Temple and Schur bounds for Fe₅ as a triangular bipyramid

Sites 1, 2, 3 are Fe³⁺ (s = 5/2); sites 4, 5 are Fe²⁺ (s = 2). H = Σ J Sᵢ·Sⱼ over 9 bonds (model values, cm⁻¹):
J = 24 on 1–2
J = 20 on 1–3, 2–3
J = 7 on 3–4
J = 6 on 1–4, 1–5, 2–4, 2–5, 3–5
Bound E(S), the lowest energy of total spin S, and find the ground state's spin.

Bounds are rounded outwards (lower ones down, upper ones up), and the squared elements w and the terms of Schur's sum are rounded up. Errors and differences come from the printed numbers.

With S(…) summing spins, H is H₀ = 24 S₁·S₂ + 20 S(1,2)·S₃ + 6 S(1,2,3)·S(4,5) plus V = S₃·S₄. If S(1,2), S(1,2,3) and S(4,5) have spins a, b and c, H₀ has Kambe's levels ε = 2 a(a+1) + 7 b(b+1) − 3 c(c+1) + 3 S(S+1) − 297.5. Also S₃·S₄ ≥ −2×(5/2 + 1) = −7.

By Weyl, a sector's nth level is at least its nth ε − 7; ρ is this bound for n = 2. Its first Kambe state has ⟨H⟩ = η ≥ E, where each bond of V adds J × projection factors × the dot product of the groups it joins. V's squared elements w to other states follow from 6j symbols, and only nonzero ones are listed. Temple gives E ≥ η − Σw/(ρ − η) if η < ρ. The Schur complement gives E ≥ L if L < ρ and Σ w/(ε − 7 − L) ≤ η − L.

S = 5/2, 90 multiplets: (a, b, c) = (1, 3/2, 4) at ε = −301, (2, 3/2, 4) at −293, (2, 1/2, 3) at −290, (3, 3/2, 4) at −281, …
  η = −301 + 1×(7/5)×(1/2)×(−15/2) = −306.25, and ρ = −300.
  To (1, 3/2, 3) at −277: w = 189/80 = 2.3625
  To (1, 5/2, 4) at −266: w < 1.167
  To (1, 5/2, 3) at −242: w < 0.03334
  Temple: E ≥ −306.25 − 3.56284/6.25 ≥ −306.821.
  Schur: L = −306.392 works, as 2.3625/22.392 + 1.167/33.392 + 0.03334/57.392 ≤ 0.1056 + 0.035 + 0.0006 = 0.1412 ≤ 0.142.

S = 3/2, 70 multiplets: (a, b, c) = (1, 3/2, 3) at ε = −292, (2, 1/2, 2) at −287, (0, 5/2, 4) at −285, (2, 3/2, 3) at −284, …
  η = −292 + 1×(7/5)×(1/2)×(−6) = −296.2, and ρ = −294.
  To (1, 5/2, 4) at −281: w = 6/5 = 1.2
  To (1, 3/2, 2) at −274: w = 441/125 = 3.528
  To (1, 5/2, 3) at −257: w = 14/25 = 0.56
  To (1, 5/2, 2) at −239: w = 4/125 = 0.032
  Temple: E ≥ −296.2 − 5.32/2.2 ≥ −298.619.
  Schur: L = −296.585 works, as 1.2/8.585 + 3.528/15.585 + 0.56/32.585 + 0.032/50.585 ≤ 0.1398 + 0.2264 + 0.0172 + 0.0007 = 0.3841 ≤ 0.385.

S = 7/2, 95 multiplets: (a, b, c) = (2, 1/2, 4) at ε = −293, (3, 1/2, 4) at −281, (1, 3/2, 4) at −280, (2, 3/2, 4) at −272, …
  η = −293 + 1×(7/3)×(1/2)×(−5/2) = −3551/12, between −295.91667 and −295.91666, and ρ = −288.
  To (2, 3/2, 4) at −272: w < 6.8056
  To (2, 1/2, 3) at −269: w = 49/16 = 3.0625
  To (2, 3/2, 3) at −248: w < 0.58334
  Temple: E ≥ −295.91667 − 10.45144/7.91666 ≥ −297.237.
  Schur: L = −296.47 works, as 6.8056/17.47 + 3.0625/20.47 + 0.58334/41.47 ≤ 0.38956 + 0.14961 + 0.01407 = 0.55324 ≤ 0.55333.

Diagonalization certifies −306.368909 ≤ E(5/2) ≤ −306.368908. Errors from that upper end, relative to η − E ≈ −306.25 + 306.368908 = 0.118908, with Schur and Ritz keeping the lowest Kambe states exactly:
  Weyl: ≥ −308 (1372%)
  Temple: ≥ −306.821 (380%)
  1 to 5 states: ≥ −306.392 (19%), ≤ −306.25 (100%)
  9 states: ≥ −306.3710 (1.8%), ≤ −306.337 (27%)
  16 states: ≥ −306.369003 (0.080%), ≤ −306.3675 (1.2%)
Second-order perturbation theory, −306.25 − 2.3625/24 − 1.167/35 − 0.03334/59 ≈ −306.382, is too low by 11% of η − E.

For other spins Weyl gives E(1/2) ≥ −291 from (2, 1/2, 1), E(9/2) ≥ −273 from (2, 1/2, 4), E(11/2) ≥ −227 from (1, 3/2, 4), and no less for the rest. So S = 5/2 is lowest, by between −296.585 + 306.368908 = 9.783908 and −296.2 + 306.368909 = 10.168909 cm⁻¹.